Exactly solvable pieces for the spin-5/2 Heisenberg model on the frustrated bilayer honeycomb lattice, J = (1, −1, 1)

Spins 5/2 sit on the infinite frustrated bilayer honeycomb lattice. Its 2D cell has four sites (A1 to A4), and A4(−1,0) is A4 shifted by (−1,0) cells. Each cell's 14 bonds form three symmetry classes:
class 1, J₁ = 1: A1–A4, A1–A4(−1,0), A1–A4(0,−1), A2–A3, A2–A3(1,0), A2–A3(0,1) (in a layer, making separate nets)
class 2, J₂ = −1: A1–A3, A2–A4 (rungs, making dimers)
class 3, J₃ = 1: A1–A2, A1–A2(−1,0), A1–A2(0,−1), A3–A4, A3–A4(−1,0), A3–A4(0,−1) (diagonals between the layers, making separate nets)
H = Σ J Sᵢ·Sⱼ counts each bond once, with ħ = 1. Bound the ground-state energy per site, e.

Decimal bounds are rounded outwards (lower ones down, upper ones up). Gaps and percentages come from the printed numbers.

Let cₖ be the mean of ⟨S·S⟩ over class k. The classes have 3/2, 1/2 and 3/2 bonds per site, so e = (3/2)c₁ − (1/2)c₂ + (3/2)c₃. An operator inequality on a small piece, averaged over its symmetry copies, constrains c₁, c₂ and c₃ in any state. Minimizing e under such constraints gives a lower bound. A piece's sites are numbered as listed, and a sum of spins shares its letter with its quantum number.

Single bonds allow −35/4 ≤ c₁, c₂, c₃ ≤ 25/4, so e ≥ −235/8, with the optimum c = (−35/4, 25/4, −35/4).

Stars.
(a) On the six-arm star {A1, A2, A4, A2(−1,0), A2(0,−1), A4(−1,0), A4(0,−1)}, K = S₂+…+S₇ and T = S₁+K give S₁·K = (1/2)T(T+1) − (1/2)K(K+1) − 35/8, with minimum −40 at (K, T) = (15, 25/2) (next −75/2 at (14, 23/2), then −35 at (13, 21/2)). Its bonds 1–3, 1–6, 1–7 (class 1) and 1–2, 1–4, 1–5 (class 3) give 3c₁ + 3c₃ ≥ −40, which the last optimum's −105/2 violates.
By c₂ ≤ 25/4 and (a), e = (1/2)(−c₂) + (1/2)(3c₁ + 3c₃) ≥ −25/8 − 20 = −185/8, now at c = (−85/12, 25/4, −25/4).

Simplices.
(b) On the tetrahedron {A1, A2, A3, A4}, T = S₁+S₂+S₃+S₄ gives S₁·S₂ + S₁·S₃ + S₁·S₄ + S₂·S₃ + S₂·S₄ + S₃·S₄ = (1/2)T(T+1) − 35/2, with minimum −35/2 at T = 0 (next −33/2 at 1, then −29/2 at 2). Its bonds 1–4, 2–3 (class 1), 1–3, 2–4 (class 2) and 1–2, 3–4 (class 3) give 2c₁ + 2c₂ + 2c₃ ≥ −35/2, which the last optimum's −85/6 satisfies.
They gain nothing, as c = (−85/12, 25/4, −25/4) still satisfies the one inequality kept for these pieces.

Complete multipartite pieces.
(c) On the complete bipartite graph of 2 + 6 sites {A1, A3, A2, A4, A2(−1,0), A2(0,−1), A4(−1,0), A4(0,−1)}, K = S₁+S₂, L = S₃+…+S₈ and T = K+L give K·L = (1/2)T(T+1) − (1/2)L(L+1) − (1/2)K(K+1), with minimum −80 at (K, L, T) = (5, 15, 10) (next −75 at (5, 14, 9)). Its six class-1 and six class-3 bonds give 6c₁ + 6c₃ ≥ −80, which the last optimum's −80 just meets.
They gain nothing, as c = (−85/12, 25/4, −25/4) still satisfies all 3 inequalities kept for these pieces. The others are 2c₁ + 2c₂ ≥ −30, from equal weights on the square {A1, A2, A3, A4} (opposite corners first); and 2c₂ + 2c₃ ≥ −30, from equal weights on the square {A1, A4, A2, A3} (opposite corners first).

Pieces with weighted inner bonds gain nothing, as c = (−85/12, 25/4, −25/4) still satisfies all 473 inequalities kept for these pieces, which aren't listed here.

Trial states give upper bounds.
Put A2 and A4 down and A1 and A3 up in every cell. Then 6 of 6, 0 of 2 and 6 of 6 bonds are antiparallel, so c = (−25/4, 25/4, −25/4) and e ≤ −175/8 = −21.875.
On each antiparallel bond, with i up and j down, now apply exp(−2iθ SˣᵢSʸⱼ), and write s = sin θ, u = cos θ. These gates commute, and a partner of spin S shortens a site's mean spin by u^(2S). Summing 2S over a site's partners gives m = 30. With g = uᵐ⁻¹, a gated bond's ⟨S·S⟩ is multiplied by gᵢgⱼ + s(gᵢ + gⱼ), and any other's by u^(2S) for each partner that its ends don't share:
  c₁ = −(25/4)u⁵⁸ − (25/2)su²⁹
  c₂ = 25/4
  c₃ = −(25/4)u⁵⁸ − (25/2)su²⁹
At s = 0.03, c ≈ (−6.45905, 6.25, −6.45905) and e ≤ −22.5021.

Each row keeps the pieces above it, except in the last column. Gaps run from the exact fractions above to the −22.5021 of the gated state, relative to its magnitude.
pieces added | inequalities kept for these pieces (the strongest for each left side) | e ≥ | gap | e ≥ from these and single bonds
single bonds | 6 | −29.3750 | 31% | −29.3750
stars | 17 | −23.1250 | 2.8% | −23.1250
simplices | 1 | −23.1250 | 2.8% | −25.6250
complete multipartite pieces | 3 | −23.1250 | 2.8% | −23.1250
pieces with weighted inner bonds | 473 | −23.1250 | 2.8% | −23.1250
The last column also rests on:
  6c₁ + 3c₂ + 6c₃ ≥ −245/4, from weights 2 (1–2, 1–3, 1–4, 1–5, 1–6, 1–7) and 1 (2–3, 4–5, 6–7) on the three-triangle windmill {A1, A2, A4, A2(−1,0), A4(−1,0), A2(0,−1), A4(0,−1)}
  for simplices, e = 2(−c₂) + (3/4)(2c₁ + 2c₂ + 2c₃) ≥ −25/2 − 105/8 = −205/8
  for complete multipartite pieces, e = (1/2)(−c₂) + (1/4)(6c₁ + 6c₃) ≥ −25/8 − 20 = −185/8
  for pieces with weighted inner bonds, e = (5/4)(−c₂) + (1/4)(6c₁ + 3c₂ + 6c₃) ≥ −125/16 − 245/16 = −185/8
Of the inequalities kept in all rows together, 488 aren't printed above, as no bound in the table needs them.

So −23.1250 ≤ e ≤ −22.5021. The gated state leaves slack 0 in c₂ ≤ 25/4 and 1.2457 in (a). Multiplied by 1/2 and 1/2, that is 0% and 100% of the gap of 0.6229. With e ≤ −22.5021, single bonds and the lettered inequalities force c₁ ≤ −4.168; c₂ ≥ 5.004; c₃ ≤ −4.168.